Enclosing the natural occupation numbers of 3-cyanopyrrole

3-Cyanopyrrole, C₅H₄N₂, is the planar ring NH–CH–C(CN)–CH–CH, numbered 1 to 5 in that order, with C6–N7 on C3. The ring atoms lie on a circle in the yz plane, with z pointing from its centre to N1 and numbers increasing from +z towards +y, and outside bonds are radial. It has N1–C2 = 1.36, C2–C3 = 1.39, C3–C4 = 1.43, C4–C5 = 1.38, C5–N1 = 1.37, C3–C6 = 1.42, C6–N7 = 1.16, N–H = 1.01 and C–H = 1.09 Å. Ĥ is the Coulomb Hamiltonian of 8 π electrons (40 more are frozen) in 7 orbitals: π₁² π₂² π₃² π₄² of Hartree–Fock (RHF) in cc-pVDZ, and the 3 virtual π combinations closest to the STO-3G space. Its rounded integrals define a finite-basis problem, not the continuum one. Energies are in mEh, with totals counted from E(RHF) = −300.572 Eh. The Fock levels are π₁ −604 (44% on N1), π₂ −489 (41% on C6), π₃ −367 (34% on C4), π₄ −323 (33% each on C2 and C5), π₅ 223 (39% on C2), π₆ 286 (42% on C5) and π₇ 444 (35% on C6). Percentages are uncertified weights of orbitals on atoms and, below, of vectors in excitations i → a of the RHF determinant (only the largest are listed).

ψ is the lowest of 490 ¹A′ states (in Cs), and n₁ ≥ … ≥ n₇ are the eigenvalues of its spin-summed one-electron density matrix. Given sharp floors L under its energy and β under the next level, bound them from the energies E and occupations of trial states φ: configuration interaction truncated by excitation rank. Bounds are rounded outwards. Widths are taken from the printed bounds; other table entries, intermediate steps and diagnostics use unrounded values.

As an exception, sums of occupations come from their rounded bounds. The margin (±) from Weyl's inequality is rounded up.

The second ¹A′ level (28% π₃ → π₅), rounded down, is β = 233. A verified Cholesky factorization of Ĥ − β plus a rank-one term proves that only ψ lies below it (this step needs the whole matrix, and is not timed below). A converged Temple bound gives L ≈ −72.027. By Eckart, the angle between φ and ψ has sin²θ ≤ (E − L)/(β − L). Half of any orbital's occupation is a probability, sin²α, and no measurement separates two states by more than their angle, so α moves by at most θ. By min–max this holds for each n_k.

CISD lies 3.5464 above L, so θ ≤ arcsin √(3.5464/305.027) ≈ 0.1081. Its n₅ = 0.0601 has α = 0.1742, so ψ's lies between 2 sin²(0.1742 − θ) and 2 sin²(0.1742 + θ), in [0.008, 0.156]. Its n₄ = 1.9440 has α = 1.4026, so ψ's lies between 2 sin²(1.4026 − θ) and 2 sin²(1.4026 + θ), in [1.851, 1.993]. Weyl's inequality with the trace distance gives only n₅ = 0.0601 ± 0.216, which does not even prove it positive. The last column divides by the uncertified true n₅ = 0.0693.
φ | dimension | ms to find φ | E − L | θ ≤ | true θ (uncertified) | n₄ of φ | of ψ | n₅ of φ | of ψ | width/n₅
RHF | 1 | <0.1 | 72.0 | 0.508 | 0.29 | 2 | [1.527, 2] | 0 | [0, 0.473] | 6.8
CISD | 91 | 1 | 3.55 | 0.109 | 0.050 | 1.9440 | [1.851, 1.993] | 0.0601 | [0.008, 0.156] | 2.1
CISDT | 255 | 7 | 3.22 | 0.103 | 0.046 | 1.9432 | [1.855, 1.992] | 0.0610 | [0.010, 0.152] | 2.0
CISDTQ | 420 | 14 | 0.0482 | 0.0126 | 0.0045 | 1.9354 | [1.926, 1.944] | 0.0691 | [0.060, 0.079] | 0.27
CISDTQ5 | 480 | 20 | 0.0357 | 0.0109 | 0.0037 | 1.9354 | [1.927, 1.943] | 0.0691 | [0.061, 0.078] | 0.25

With CISDTQ5's θ ≤ 0.0109:
occupation | φ's natural orbital | in φ | α | in ψ
n₁ | 77% π₁ | 1.9868 | 1.4896 | [1.9831, 1.9902]
n₂ | 42% π₂ | 1.9652 | 1.4385 | [1.959, 1.971]
n₃ | 51% π₃ | 1.9460 | 1.4058 | [1.938, 1.953]
n₄ | 87% π₄ | 1.9354 | 1.3900 | [1.927, 1.943]
n₅ | 98% π₅ | 0.0691 | 0.1870 | [0.061, 0.078]
n₆ | 99% π₆ | 0.0585 | 0.1719 | [0.051, 0.067]
n₇ | 98% π₇ | 0.0389 | 0.1399 | [0.033, 0.046]

The weak occupations, from n₅ on, add up to [0.145, 0.191], while 8 less the others gives [0.142, 0.193]. Between 0.02 and 1.98, a common rule for choosing active orbitals, lie n₂ to n₇, and provably no others. Lowering L by 0.1 would widen n₅ to [0.054, 0.086], by 1 to [0.032, 0.118] and by 10 to [0.0001, 0.2568].